Ground-state energy in the plane of jellium with the logarithmic repulsion −ln r

Identical classical particles lie in the plane at mean density 1, with the pair energy v(r) = −ln r. A uniform neutralizing background removes the k = 0 Fourier component. Bound e₀, the infimum of the energy per particle e over all periodic configurations, with any cell and any number of particles in it.

Bounds are rounded outwards (lower ones down, upper ones up). Gaps come from the printed bounds.

The potential is a mixture of Gaussians, v = ∫ exp(−τr²) dμ with dμ = dτ/(2τ), up to a constant. Each is positive and has a positive transform, so it contributes at least the larger of 0 and [(π/τ) − 1]/2, before the background is subtracted. So split v at τ = π into the narrow part s = ½E₁(πr²) and the wide part w, with ŵ(k) = ∫₀^π (π/τ) exp(−π²k²/τ) dμ. Poisson summation gives
e = b + ½ Σ n s(r) + ½ Σ m ŵ(k),
where n is the mean number of partners at distance r, m ≥ 0 is the Bragg intensity at |k| > 0 (1 for each reciprocal vector of a lattice), and transforms use exp(−2πik·x). Both sums are nonnegative, as in Onsager's argument, so e₀ ≥ b = [−ŝ(0) − w(0)]/2 ≈ (−0.5 − 0.860973)/2, which rounds down to −0.680487. Here v obeys Newton's theorem, so charges can be smeared over balls of unit volume instead. Their radius is a = 0.56419, and Lieb and Narnhofer's bound is ½ ln a − 3/8 ≥ −0.661183.

Crystals, with both sums taken over all shells and their tails bounded:
crystal | first two r (n) | ½ Σ n s | first two k (m) | ½ Σ m ŵ | e, at most
triangular | 1.075 (6), 1.861 (6) | 0.0089343 | 1.075 (6), 1.861 (6) | 0.0109934 | −0.66055
square | 1 (4), 1.414 (4) | 0.01117 | 1 (4), 1.414 (4) | 0.01405 | −0.65526
honeycomb | 0.877 (3), 1.52 (6) | 0.02095 | 0.76 (1.5), 1.316 (6) | 0.03494 | −0.62459
kagome | 0.931 (4), 1.612 (4) | 0.01871 | 0.62 (0.67), 1.075 (0.67) | 0.04482 | −0.61695
Carried to more digits, the first has e ≤ −0.660558714214.

The sums can't both be small. For any radial Schwartz function g, Σ n g(r) − Σ m ĝ(k) = ĝ(0) − g(0), so g ≤ s and ĝ ≥ −ŵ give Cohn and Kumar's bound e₀ ≥ b + [ĝ(0) − g(0)]/2. One shell, the same in r and k, satisfies this identity for every cubic in x = πr² times e⁻ˣ if 2x² − 9x + 6 = 0 and n = m = eˣ/(2x − 1). The larger root is x = 3.686, so r = 1.0832 and n = 6.260. A cubic can thus gain at most (6.260/2)(0.002771 + 0.003400), which rounds up to 0.0194. With x = πr² and y = πk², the transform takes x, x², x³ times e⁻ˣ to 1 − y, 2 − 4y + y², 6 − 18y + 9y² − y³ times e⁻ʸ. So
g = (−0.03864 + 0.01657x + 0.03081x² − 0.006605x³) e⁻ˣ has
ĝ = (−8×10⁻⁵ − 0.02092y − 0.028635y² + 0.006605y³) e⁻ʸ.
Interval arithmetic proves both inequalities for this pair, which gains 0.01928: e₀ ≥ −0.66121.

Optimized polynomials, verified in the same way. Gaps are relative to the unit coupling. The shells (uncertified) are the first with a weight over 0.001 in the relaxed optimum, the cheapest n, m ≥ 0 that obey Poisson's formula to that degree. No configuration need have them.
degree | r (n) | k (m) | lower bound | gap | seconds
3 | 1.083 (6.26) | 1.083 (6.26) | −0.661172 | 0.061% | 0.07
7 | 1.075 (6.03), 1.92 (9.31) | 1.075 (6.03), 1.92 (9.31) | −0.6606195 | 0.0061% | 0.08
11 | 1.075 (6.01), 1.884 (7.32) | 1.075 (6.01), 1.884 (7.32) | −0.6605771 | 0.0018% | 0.1
19 | 1.075 (6), 1.861 (6) | 1.075 (6), 1.861 (6) | −0.660558753 | 3.9×10⁻⁶% | 0.2
31 | 1.075 (6), 1.861 (6) | 1.075 (6), 1.861 (6) | −0.660558714301 | 8.7×10⁻⁹% | 0.5
So −0.660558714301 ≤ e₀ ≤ −0.660558714214.

With the g of degree 31, Σ n (s − g) is at most twice the gap of 8.7×10⁻¹¹ in any configuration at least as good as the best crystal here. For r ≤ 0.85, s − g ≥ 0.0082, so a particle averages at most 2.2×10⁻⁸ partners there, where an ideal gas has 2.3. For r ≤ 0.95, s − g ≥ 0.0017, so a particle averages at most 1.1×10⁻⁷ partners there, where an ideal gas has 2.8. For 1.25 ≤ r ≤ 1.55, s − g ≥ 0.00033, so a particle averages at most 5.3×10⁻⁷ partners there, where an ideal gas has 2.6.